A bulk donor with Weyl spin–orbit coupling, in a Zeeman field

In effective atomic units, H = ½p² + σ·p − 0.2σ_z − 1/r, with Pauli matrices σ. Enclose E, the lowest level with J_z = L_z + σ_z/2 = 1/2, in the 3D continuum.

Bounds are rounded outwards (lower ones down, upper ones up). Gaps and percentages come from the printed numbers.

Without the attraction, H₀ has the lowest band ½p² − √(p_x² + p_y² + (p_z − 0.2)²). At its minimum the spin lies along the field, and the energy is E₀ = −1²/2 − 0.2 = −0.7.

Absorbing the coupling into a matrix gauge field costs at most (1 + 1 + 1)/2, so the diamagnetic inequality gives E ≥ −0.5 − 1.5 − 0.2 = −2.2. Giving 0.245p² to the attraction puts its lowest level in this sector, n = 1, at −0.5/0.49. Then the band of H₀ − 0.245p² starts at −1²/1.02 − 0.2 = −301/255. Together, E ≥ −2.2009. From above, the trial function e^(−λr) with nℓ, m, spin = 1s, 0, ↑ has ⟨H⟩ = 0.5λ² − λ − 0.2, and λ = 1 gives E ≤ −0.7.

To prove E ≥ ε, show that H − ε has no negative eigenvalue. For a share t of the kinetic energy, write H − ε = [t(p² + λ²)/2 − 1/r] + W. The bracket is diagonal in the Sturmians, which are Coulomb functions with the common exponent λ and ⟨1/r⟩ = 1, here times i^ℓ. Its entries are tλn − 1, with n = radial nodes + ℓ + 1, so only the first few are negative. If W ≥ 0, then W ≥ WP(PWP)⁻¹PW for any projector P (Aronszajn), and with P on a few Sturmians that leaves a finite matrix. For one function φ, with w = ⟨s, Wφ⟩ on each Sturmian s, the determinant changes sign, so that one negative eigenvalue is lifted, if ⟨φ, Wφ⟩ + Σw²/(tλn − 1) < 0. Sturmians left out of a table have w = 0.

Take t = 0.42, λ = 1.8 and ε = −1.75. Then the band of H₀ − 0.21p² starts at −1²/1.16 − 0.2 = −154/145. That is at least ε + tλ²/2 = −1.0696, so W ≥ 0. For the single Sturmian φ with nℓ, m, spin = 1s, 0, ↑,
  Wφ = [1.044/r + 0.13 + σ·p − 0.2σ_z]φ.
The table has each operator's element between s and φ at λ = 1. By scaling, w is their sum with the weights 0.13/1.8 ≈ 0.072222, 1 and −0.2/1.8 ≈ −0.11111, plus 1.044 for s = φ.
s (nℓ, m, spin) | overlap | σ·p | σ_z | w | tλn − 1 | w²/(tλn − 1)
1s, 0, ↑ | 1 | 0 | 1 | 1.005 | −0.244 | −4.139
2s, 0, ↑ | −√2/2 | 0 | −√2/2 | 0.02750 | 0.512 | 0.0015
2p, 1, ↓ | 0 | −1 | 0 | −1.000 | 0.512 | 1.953
2p, 0, ↑ | 0 | √2/2 | 0 | 0.7071 | 0.512 | 0.9765
The last column and ⟨φ, Wφ⟩ = 1.005 add up to −0.20 < 0. That lifts the bracket's only negative entry, so E ≥ −1.75.

A mixture φ = Σ c·s does better, at t = 0.32, λ = 2 and ε = −1.586. Then the band of H₀ − 0.16p² starts at −1²/1.36 − 0.2 = −159/170. That covers ε + tλ²/2 = −0.946. With ⟨X⟩ for ⟨s, Xφ⟩ at λ = 2,
  w = ⟨s, Wφ⟩ = 1.36·n·c − 0.414⟨1⟩ + ⟨σ·p⟩ − 0.2⟨σ_z⟩.
s (nℓ, m, spin) | c | ⟨1⟩ | ⟨σ·p⟩ | ⟨σ_z⟩ | w | tλn − 1 | w²/(tλn − 1)
1s, 0, ↑ | 15 | 7.8536 | −7.8284 | 7.8536 | 7.7495 | −0.36 | −166.82
2s, 0, ↑ | −1 | −6.3033 | 0 | −6.3033 | 1.1502 | 0.28 | 4.7249
2p, 1, ↓ | 5 | 5.0000 | −15.000 | −5.0000 | −2.4700 | 0.28 | 21.789
2p, 0, ↑ | −4 | −4.00000 | 10.6066 | −4.00000 | 2.1826 | 0.28 | 17.013
3s, 0, ↑ | 0 | 0.61237 | 4.5197 | 0.61237 | 4.1437 | 0.92 | 18.663
3p, 1, ↓ | 0 | −2.5000 | 1.4142 | 2.5000 | 1.9492 | 0.92 | 4.1298
3p, 0, ↑ | 0 | 2.0000 | −1.0000 | 2.0000 | −2.2280 | 0.92 | 5.3956
3d, 1, ↓ | 0 | 0 | 0.65685 | 0 | 0.65685 | 0.92 | 0.469
3d, 0, ↑ | 0 | 0 | −0.53632 | 0 | −0.53632 | 0.92 | 0.313
Here Σ cw = 94.01 and the last column sums to −94.32. Their total is negative, so E ≥ −1.586.

Now P takes all Sturmians with n ≤ N. The upper bound is Rayleigh–Ritz's in the same shells, with its own λ, and both are checked in interval arithmetic.
N | functions | λ | t | lower | upper | gap/binding | seconds, given λ
1 | 1 | 1.7 | 0.44 | −1.75 | −0.70 | 1.3 | 0.009
2 | 4 | 1.7 | 0.38 | −1.578 | −1.479 | 0.12 | 0.009
3 | 9 | 1.5 | 0.42 | −1.5400 | −1.521 | 0.023 | 0.009
5 | 25 | 1.5 | 0.419 | −1.53220 | −1.53181 | 4.7e-4 | 0.01
7 | 49 | 1.5 | 0.419 | −1.5320402 | −1.5320325 | 9.3e-6 | 0.02
10 | 100 | 1.5 | 0.41 | −1.532037138 | −1.532037119 | 2.3e-8 | 0.02
The binding energy obeys 0.832037119 ≤ E₀ − E ≤ 0.832037138, and relative gaps use its lower end. The earlier lower bounds fall short of the best upper one by 80% (diamagnetic inequality), 80% (shared kinetic energy), 26% (one-function projection) and 6.5% (mixture).

Perturbation theory from −1/2 adds −0.2 at first order, and −1.5 (ℓ = 1) at second order. Its total, −2.200, is below the best lower bound by 80% of the binding energy.

Keeping only the lowest angular momenta, at N = 5 and the same λ, with t searched afresh:
max ℓ | its weight in ψ at N = 10 (uncertified) | lower | upper
0 | 0.6488 | −1.74 | −0.69
1 | 0.3452 | −1.5361 | −1.5255
2 | 0.0059 | −1.53222 | −1.53174
3 | 6.1e-5 | −1.53220 | −1.53181

The best Ritz function's moments (uncertified), with the first trial's in brackets, are ⟨1/r⟩ ≈ 1.34 (1.00), ⟨r⟩ ≈ 1.06 (1.50), ⟨σ·p⟩ ≈ −1.46 (0) and ⟨σ_z⟩ ≈ 0.669 (1.00).

Other levels, bounded the same way:
sector | level | lower | upper | level − E ≥ | ≤
J_z = −1/2 | 1 | −1.34059 | −1.34058 | 0.19144 | 0.19146
J_z = 3/2 | 1 | −1.02668 | −1.02666 | 0.50535 | 0.50538
J_z = −3/2 | 1 | −0.94220 | −0.94216 | 0.58983 | 0.58988

Varying the Zeeman field:
Zeeman field | E₀ | binding at least | at most
0 | −0.5 | 0.91367 | 0.91368
0.1 | −0.6 | 0.86865 | 0.86866
0.2 | −0.7 | 0.83203 | 0.83204
0.4 | −0.9 | 0.77651 | 0.77652
0.8 | −1.3 | 0.70675 | 0.70676